A sum of squares for the Ising model in a tilted field on a tetrahedron

Each site has a spin ½ with Pauli matrices X, Y, Z, and a string is a product of these. Enclose the lowest eigenvalue E₀ of
  (a) H = −Z₁Z₂ − Z₁Z₃ − Z₁Z₄ − Z₂Z₃ − Z₂Z₄ − Z₃Z₄ − 4X₁ − 4X₂ − 4X₃ − 4X₄ − Z₁ − Z₂ − Z₃ − Z₄
  (b) H = Z₁Z₂ + Z₁Z₃ + Z₁Z₄ + Z₂Z₃ + Z₂Z₄ + Z₃Z₄ − 4X₁ − 4X₂ − 4X₃ − 4X₄ − 2Z₁ − 2Z₂ − 2Z₃ − 2Z₄

Bounds are rounded outwards (lower ones down, upper ones up). Percentages come from the rounded numbers as printed.

(a) Giving each term its own lowest eigenvalue, E₀ ≥ −26. The aim is to write the energy as a constant plus squares A†A, whose means cannot be negative. H is unchanged by the site permutations (1 2 3 4) and (1 2). Average the ground state over the group that these generate, and write ≃ between operators that then have equal means. Then H ≃ −6Z₁Z₂ − 16X₁ − 4Z₁. In A†A, two strings with real coefficients leave a cross term only if they commute, and a relative factor i reverses that. Take
  A₁ = 7 − Z₁Z₄ − Z₂Z₄ − Z₃Z₄ − 7X₄ − Z₄ + iY₁ + iY₂ + iY₃ − iY₄
    A₁†A₁ = 106 − 14Z₁Z₄ − 14Z₂Z₄ − 14Z₃Z₄ − 96X₄ − 28Z₄ + 2Z₁Z₂ + 2Z₁Z₃ + 2Z₁ − 2X₁Z₄ + 2Z₁X₄ + 2Z₂Z₃ + 2Z₂ − 2X₂Z₄ + 2Z₂X₄ + 2Z₃ − 2X₃Z₄ + 2Z₃X₄ + 2Y₁Y₂ + 2Y₁Y₃ − 2Y₁Y₄ + 2Y₂Y₃ − 2Y₂Y₄ − 2Y₃Y₄ ≃ 106 − 36Z₁Z₂ − 96X₁ − 22Z₁
Let W = A₁†A₁, and compare it with the energy term by term:
operator | coefficient in W | in 6H
Z₁Z₂ | −36 | −36
X₁ | −96 | −96
Z₁ | −22 | −24
1 | 106 | 0
So 6H ≃ W − 106 − 2Z₁. As ⟨W⟩ ≥ 0 and no string's mean exceeds 1 in size, E₀ ≥ (−106 − 2)/6 = −18.

For an upper bound, take these blocks side by side (unnormalized, with Z = 1 on ↑):
  6|↑↑⟩ + 3|↑↓⟩ + 3|↓↑⟩ + 2|↓↓⟩ on sites 1 and 3, with ⟨X₁⟩ = ⟨X₃⟩ = 24/29, ⟨Z₁⟩ = ⟨Z₃⟩ = 16/29, ⟨Z₁Z₃⟩ = 11/29
  6|↑↑⟩ + 3|↑↓⟩ + 3|↓↑⟩ + 2|↓↓⟩ on sites 2 and 4, with ⟨X₂⟩ = ⟨X₄⟩ = 24/29, ⟨Z₂⟩ = ⟨Z₄⟩ = 16/29, ⟨Z₂Z₄⟩ = 11/29
A term's mean is the product of its parts' means in the blocks. This gives ⟨H⟩ = −(16/29)·(16/29) − 11/29 − (16/29)·(16/29) − (16/29)·(16/29) − 11/29 − (16/29)·(16/29) − 4·(24/29) − 4·(24/29) − 4·(24/29) − 4·(24/29) − 16/29 − 16/29 − 16/29 − 16/29 ≤ −17.4244.

Hence −18 ≤ E₀ ≤ −17.4244, a gap of 3.3% of the trial energy's depth below the spectrum's mean (at 0). Numerically (uncertified) E₀ ≈ −17.5939, so the lower bound has 71% of the slack.

(b) Term by term, E₀ ≥ −30. Average as before. Then H ≃ 6Z₁Z₂ − 16X₁ − 8Z₁. Take
  A₁ = 4 + Z₁Z₂ + Z₂Z₄ − 4X₂ − 2Z₂
    A₁² = 38 + 8Z₁Z₂ + 8Z₂Z₄ − 32X₂ − 16Z₂ + 2Z₁Z₄ − 4Z₁ − 4Z₄ ≃ 38 + 18Z₁Z₂ − 32X₁ − 24Z₁
Let W = A₁²:
operator | in W | in 3H
Z₁Z₂ | 18 | 18
X₁ | −32 | −48
Z₁ | −24 | −24
1 | 38 | 0
So 3H ≃ W − 38 − 16X₁. Thus E₀ ≥ (−38 − 16)/3 = −18.

For an upper bound, take these blocks side by side:
  4|↑↑⟩ + 3|↑↓⟩ + 3|↓↑⟩ + 2|↓↓⟩ on sites 1 and 3, with ⟨X₁⟩ = ⟨X₃⟩ = 18/19, ⟨Z₁⟩ = ⟨Z₃⟩ = 6/19, ⟨Z₁Z₃⟩ = 1/19
  4|↑↑⟩ + 3|↑↓⟩ + 3|↓↑⟩ + 2|↓↓⟩ on sites 2 and 4, with ⟨X₂⟩ = ⟨X₄⟩ = 18/19, ⟨Z₂⟩ = ⟨Z₄⟩ = 6/19, ⟨Z₂Z₄⟩ = 1/19
This gives ⟨H⟩ = (6/19)·(6/19) + 1/19 + (6/19)·(6/19) + (6/19)·(6/19) + 1/19 + (6/19)·(6/19) − 4·(18/19) − 4·(18/19) − 4·(18/19) − 4·(18/19) − 2·(6/19) − 2·(6/19) − 2·(6/19) − 2·(6/19) = −6202/361 ≤ −17.1800.

Hence −18 ≤ E₀ ≤ −17.1800, a gap of 4.8% of the trial energy's depth below the spectrum's mean (at 0). Numerically E₀ ≈ −17.3790, so the lower bound has 76% of the slack.